A one-dimensional complex A₂B₂C with contact forces

The real line holds two bosons A of mass 1 and charge −1, two bosons B of mass 1 and charge 1 and one particle C of mass 3 and charge 1. H = Σpᵢ²/2mᵢ + Σgᵢⱼδ(xᵢ − xⱼ) over ten pairs (ħ = 1), with the charges' products g(AA) = 1, g(AB) = −1, g(AC) = −1, g(BB) = 1 and g(BC) = 1. Is A₂B₂C stable, and where is the bottom E of its spectrum?

Decimal bounds are rounded outwards (lower ones down, upper ones up). Percentages come from the printed bounds.

A pair of reduced mass μ has the cusp exp(−κ|x|), with κ = −μg: κ(AA) = −1 × 1/2 = −1/2, κ(AB) = 1 × 1/2 = 1/2, κ(AC) = 1 × 3/4 = 3/4, κ(BB) = −1 × 1/2 = −1/2 and κ(BC) = −1 × 3/4 = −3/4. So AB is bound at −½ × 1/2 × 1 = −1/4 and AC is bound at −½ × 3/4 × 1 = −3/8.

Hall–Post: the internal kinetic energy is the sum of the pairs' relative ones with weights (mᵢ + mⱼ)/7, and each weight divides that pair's energy. Dropping the AA, BB and BC repulsion leaves E ≥ −4 × (1/4)/(2/7) − 2 × (3/8)/(4/7) = −77/16 = −4.8125.

Barta: E is at least the least Hψ/ψ of any positive ψ. The product ψ of the ten cusps cancels every δ, and decays in each gap at the rate a = Σκ of the pairs spanning it. With vᵢ = −∂ᵢ ln ψ/mᵢ, the 16 orderings up to reflection have
ordering | a | v | Hψ/ψ = −Σ½mv²
AABBC | 5/4, 7/2, 5/4, 0 | −5/4, −9/4, 9/4, 5/4, 0 | −53/8
AABCB | 5/4, 7/2, 5/4, −1/4 | −5/4, −9/4, 9/4, 1/2, −1/4 | −25/4
AACBB | 5/4, 7/2, 1/2, −1/4 | −5/4, −9/4, 1, 3/4, −1/4 | −41/8
ABABC | 5/4, 0, 5/4, 0 | −5/4, 5/4, −5/4, 5/4, 0 | −25/8
ABACB | 5/4, 0, 5/4, −1/4 | −5/4, 5/4, −5/4, 1/2, −1/4 | −11/4
ABBAC | 5/4, 0, −1/4, 0 | −5/4, 5/4, 1/4, −1/4, 0 | −13/8
ABBCA | 5/4, 0, −1/4, 5/4 | −5/4, 5/4, 1/4, −1/2, 5/4 | −11/4
ABCAB | 5/4, 0, 0, −1/4 | −5/4, 5/4, 0, 1/4, −1/4 | −13/8
ABCBA | 5/4, 0, 0, 5/4 | −5/4, 5/4, 0, −5/4, 5/4 | −25/8
ACABB | 5/4, −1/4, 1/2, −1/4 | −5/4, 1/2, −3/4, 3/4, −1/4 | −7/4
ACBAB | 5/4, −1/4, 0, −1/4 | −5/4, 1/2, −1/4, 1/4, −1/4 | −5/4
BAABC | −1/4, 0, 5/4, 0 | 1/4, −1/4, −5/4, 5/4, 0 | −13/8
BAACB | −1/4, 0, 5/4, −1/4 | 1/4, −1/4, −5/4, 1/2, −1/4 | −5/4
BABAC | −1/4, 0, −1/4, 0 | 1/4, −1/4, 1/4, −1/4, 0 | −1/8
BACAB | −1/4, 0, 0, −1/4 | 1/4, −1/4, 0, 1/4, −1/4 | −1/8
BBAAC | −1/4, 1/2, −1/4, 0 | 1/4, −3/4, 3/4, −1/4, 0 | −5/8
The least value, in AABBC, proves E ≥ −53/8 = −6.6250. The rate between AC and AB₂ is −1/4, so ψ is not normalizable and is no trial state.

The v need not be a gradient. Squaring ∂ᵢ + mᵢvᵢ proves E ≥ −max Σ½mv² whenever the separation speeds of two neighbours, before and after their exchange, add up to at least −2g: −2 for AA, 2 for AB, 2 for AC, −2 for BB and −2 for BC. The optimum rounds to this, with v reversed and negated in mirror images.
ordering | v | Σ½mv²
AABBC | −0.22, −1.11, 1.12, 0.22, 0 | 1.29165
AABCB | −0.1, −1.1, 1.2, 0, 0 | 1.33
AACBB | −0.32, −1.28, 0.53, 0.04, −0.02 | 1.29275
ABABC | −1.02, −0.05, −0.27, 1.22, 0.03 | 1.30345
ABACB | −1.1, −0.23, −0.53, 0.61, 0 | 1.33005
ABBAC | −1.1, 0.32, −0.66, −0.14, 0.53 | 1.30515
ABBCA | −0.82, 0.77, 0.03, −0.33, 1.01 | 1.3065
ABCAB | −0.8, 0.8, −0.42, 0.44, 0.81 | 1.32945
ABCBA | −0.82, 0.81, 0, −0.81, 0.82 | 1.3285
ACABB | −1.13, −0.09, 0.1, 1.13, 0.2 | 1.31405
ACBAB | −1.16, 0.18, −0.59, 0.39, 0.81 | 1.29955
BAABC | −0.78, 0.26, −0.72, 1.19, 0.02 | 1.30585
BAACB | −0.98, 0.15, −0.85, 0.56, 0 | 1.3231
BABAC | −1.11, −0.51, −0.16, −0.06, 0.61 | 1.31885
BACAB | −0.99, −0.59, 0, 0.59, 0.99 | 1.3282
BBAAC | −0.25, −1.17, 0.49, −0.5, 0.47 | 1.2921
In ABCAB, for instance, AB has 1.6 + 0.4 = 2 with BACAB, BC has −1.22 − 0.77 = −1.99 with ACBAB, CA has 0.86 + 1.14 = 2 with ABACB and AB has 0.37 + 1.63 = 2 with ABCBA. Hence E ≥ −1.33005.

For an upper bound, let the rate in a gap depend freely on the two groups that it separates: a = 1.1 for A–AB₂C, 0.44 for B–A₂BC, 0.87 for C–A₂B₂, 2.7 for A₂–B₂C, 0.72 for AB–ABC, 0.64 for AC–AB₂, 1.2 for B₂–A₂C and 1.7 for BC–A₂B.
ordering | probability | v | Σ½mv² | contacts Σga
AABBC | 0.0057 | −1.1, −1.6, 1, 0.83, 0.29 | 2.856 | 1.1 − 2.7 + 1.7 + 0.87 = 0.97
AABCB | 0.0112 | −1.1, −1.6, 1, 0.42, 0.44 | 2.746 | 1.1 − 2.7 + 1.7 + 0.44 = 0.54
AACBB | 0.0158 | −1.1, −1.6, 0.5, 0.76, 0.44 | 2.646 | 1.1 − 2.7 + 1.2 + 0.44 = 0.04
ABABC | 0.0212 | −1.1, 0.38, −0.98, 0.83, 0.29 | 1.628 | −1.1 − 0.72 − 1.7 + 0.87 = −2.65
ABACB | 0.0419 | −1.1, 0.38, −0.98, 0.42, 0.44 | 1.519 | −1.1 − 0.72 − 1.7 + 0.44 = −3.08
ABBAC | 0.0563 | −1.1, 0.38, 0.08, −0.23, 0.29 | 0.8330 | −1.1 + 0.72 − 0.64 − 0.87 = −1.89
ABBCA | 0.0445 | −1.1, 0.38, 0.08, −23/150, 1.1 | 1.321 | −1.1 + 0.72 + 0.64 − 1.1 = −0.84
ABCAB | 0.0989 | −1.1, 0.38, 0, 0.28, 0.44 | 0.8132 | −1.1 + 0.72 − 0.72 − 0.44 = −1.54
ABCBA | 0.0198 | −1.1, 0.38, 0, −0.38, 1.1 | 1.354 | −1.1 + 0.72 + 0.72 − 1.1 = −0.76
ACABB | 0.0668 | −1.1, 23/150, −0.56, 0.76, 0.44 | 1.183 | −1.1 − 0.64 − 1.2 + 0.44 = −2.5
ACBAB | 0.1113 | −1.1, 23/150, −0.08, 0.28, 0.44 | 0.7795 | −1.1 + 0.64 − 0.72 − 0.44 = −1.62
BAABC | 0.0530 | −0.44, −0.28, −0.98, 0.83, 0.29 | 1.087 | −0.44 + 0.72 − 1.7 + 0.87 = −0.55
BAACB | 0.1048 | −0.44, −0.28, −0.98, 0.42, 0.44 | 0.9776 | −0.44 + 0.72 − 1.7 + 0.44 = −0.98
BABAC | 0.1407 | −0.44, −0.28, 0.08, −0.23, 0.29 | 0.2918 | −0.44 − 0.72 − 0.64 − 0.87 = −2.67
BACAB | 0.1237 | −0.44, −0.28, 0, 0.28, 0.44 | 0.2720 | −0.44 − 0.72 − 0.72 − 0.44 = −2.32
BBAAC | 0.0844 | −0.44, −0.76, 0.56, −0.23, 0.29 | 0.6950 | 0.44 − 1.2 + 0.64 − 0.87 = −0.99
The unrounded entries give E ≤ −0.8507, and sums of 3, 8 and 24 such functions, with identical particles told apart and then symmetrized, give −0.8776, −0.9119 and −0.9449 (4.1 s).

Against E ≤ −0.9449, relative gaps are 409% for Hall–Post, 601% for Barta and 41% for the unrounded v, whose bound is −1.3283 (0.11 s). Dropping the AA repulsion lowers that to −1.643. Dropping the BB repulsion lowers that to −1.505. Dropping the BC repulsion lowers that to −1.667.

The same bound on the fragments gives thresholds of at least −0.9958 for B + A₂BC, at least −0.8514 for AB + ABC, at least −0.8195 for AC + AB₂, at least −0.7871 for C + A₂B₂, at least −0.7706 for A + AB₂C, at least −0.5770 for B₂ + A₂C, at least −0.4445 for BC + A₂B and 0 for A₂ + B₂C. The upper bound is not below the value for B + A₂BC, so stability is left open.